Cutting the dication of 1,1-diphenylethylene into fragments: lower bounds in the Hubbard model

The neutral parent is C₁₄H₁₂, with the SMILES C=C(c1ccccc1)c1ccccc1. Its 14 carbons, numbered in that order, have one π orbital each, and the 15 bonds are 1–2–…–8, 9–10–11–12–13–14, 2–9, 3–8 and 9–14. The Hamiltonian is H = −t Σ hᵢⱼ + U Σ nᵢ↑nᵢ↓, where hᵢⱼ = Σσ (c†ᵢσ cⱼσ + h.c.) hops along a bond. Here t = 1 and U = 4, so energies are in units of t.

We bound E₀, the lowest energy of this finite lattice model with 12 π electrons, using interacting pieces of at most six atoms.

Bounds are rounded outwards (lower ones down, upper ones up), unless marked “about”. Gaps and percentages come from the printed numbers.

From above, the best determinant found, with Sᶻ = 1, gives −8.485 and a matrix-product state of bond dimension 200 gives E₀ ≤ −10.478, with a hopping energy of −14.5. For a lower bound, put xᵢ = nᵢ − 1 and qᵢ = xᵢ²/2. Since Σxᵢ = −2, the on-site terms equal 4Σqᵢ − 4, and any multiple μ(Σxᵢ + 2) can be subtracted. If H is cut into pieces, E₀ is at least the sum of their lowest eigenvalues, each taken over all electron numbers N and spins S (Anderson's bound).

Start with the stars (an atom and its neighbours). A piece that lies inside a larger one is dropped. Each term is shared equally among those of the 13 pieces that contain it. Here μ = −1.2, which leaves a constant of −1.6. Like pieces share a row.

piece | how many | N, S | energy ≥
−h₁₂ − 0.5(h₂₃ + h₂₉) + 4q₁ + (4/3)q₂ + q₃ + q₉ + 1.2x₁ + 0.4x₂ + 0.3(x₃ + x₉) | 1 | 4, 1 | −1.484
−0.5(h₂₃ + h₃₄ + h₃₈) + (4/3)(q₂ + q₄ + q₈) + q₃ + 0.4(x₂ + x₄ + x₈) + 0.3x₃ | 2 | 4, 1 | −1.089
−0.5(h₃₄ + h₄₅) + q₃ + (4/3)(q₄ + q₅) + 0.3x₃ + 0.4(x₄ + x₅) | 4 | 2, 0 | −0.853
−0.5(h₄₅ + h₅₆) + (4/3)(q₄ + q₅ + q₆) + 0.4(x₄ + x₅ + x₆) | 6 | 2, 0 | −0.817

So E₀ ≥ −1.6 − 1.484 − 2×1.089 − 4×0.853 − 6×0.817 = −13.576. The pieces' ground states disagree: ⟨h₃₄⟩ is 1.05 in {2, 3, 4, 8} but 1.30 in {3, 4, 5} (the symmetry-averaged trial state has 0.81), and ⟨q₃⟩ is 0.057 in {1, 2, 3, 9} but 0.239 in {3, 7, 8} (the trial state has 0.172). Moving a little of a term to the piece where it contributes the higher energy raises the sum.

The next table tunes the shares, then adds a free-electron piece that spans the whole graph (its minimum is −Σ|one-electron levels|), and then lets overlapping pieces trade terms Sᵢ·Sⱼ, xᵢxⱼ and longer hops that cancel in the sum. Each entry has its own tuned μ. A linking piece is a bond that those rings miss, with its neighbours if that makes at most six.

pieces | how many | atoms in each | equal | tuned | free piece | trades | gap/hopping energy | seconds
bonds | 15 | 2 | −18.559 | −18.447 | −15.194 | −15.194 | 33% | 1
stars | 13 | 3–4 | −13.480 | −12.705 | −12.703 | −12.287 | 12% | 2.3
connected triples | 19 | 3 | −14.421 | −13.894 | −13.450 | −12.704 | 15% | 2.5
hexagons with linking pieces | 4 | 6 | −11.584 | −10.970 | −10.970 | −10.881 | 2.8% | 13
connected sets of four | 27 | 4 | −13.910 | −12.217 | −12.217 | −12.011 | 11% | 6.4
bonds with all their neighbours | 14 | 4–6 | −13.159 | −12.042 | −12.042 | −11.753 | 8.8% | 11

For the hexagons with linking pieces, the three steps remove 56%, 0% and 8% of the equal shares' gap. Without the free piece, the tuned bonds do worse than simply dropping U, which gives about −17.69.

Here is a whole certificate on the hexagons with linking pieces, with the shares from the column “tuned” rounded. Here μ = −1.35, which leaves a constant of −1.3. Copies are images under the symmetries of H. A piece's slack is its mean in the symmetry-averaged trial state less its bound.

piece | copies | N, S | energy ≥ | slack
−0.5h₁₂ − 0.6h₂₃ − 0.4h₂₉ − 0.15(h₃₄ + h₃₈) + 2(q₁ + q₂) + 1.45q₃ + 0.15(q₄ + q₈) + 0.55q₉ + 0.675(x₁ + x₂) + 0.45x₃ + 0.05(x₄ + x₈) + 0.15x₉ | 2 | 5, 1/2 | −1.182 | 0.163
−0.85(h₃₄ + h₃₈) − (h₄₅ + h₅₆ + h₆₇ + h₇₈) + 2q₃ + 3.85(q₄ + q₈) + 4(q₅ + q₆ + q₇) + 0.75x₃ + 1.3(x₄ + x₈) + 1.35(x₅ + x₆ + x₇) | 2 | 5, 1/2 | −3.663 | 0.093

So E₀ ≥ −1.3 − 2×1.182 − 2×3.663 = −10.990. The slacks of all copies add up to 0.512, which is this certificate's gap, and 64% of that lies in the piece on {1, 2, 3, 4, 8, 9} and its image. The best entry in the table of all the cuts gives −10.881 ≤ E₀ ≤ −10.478.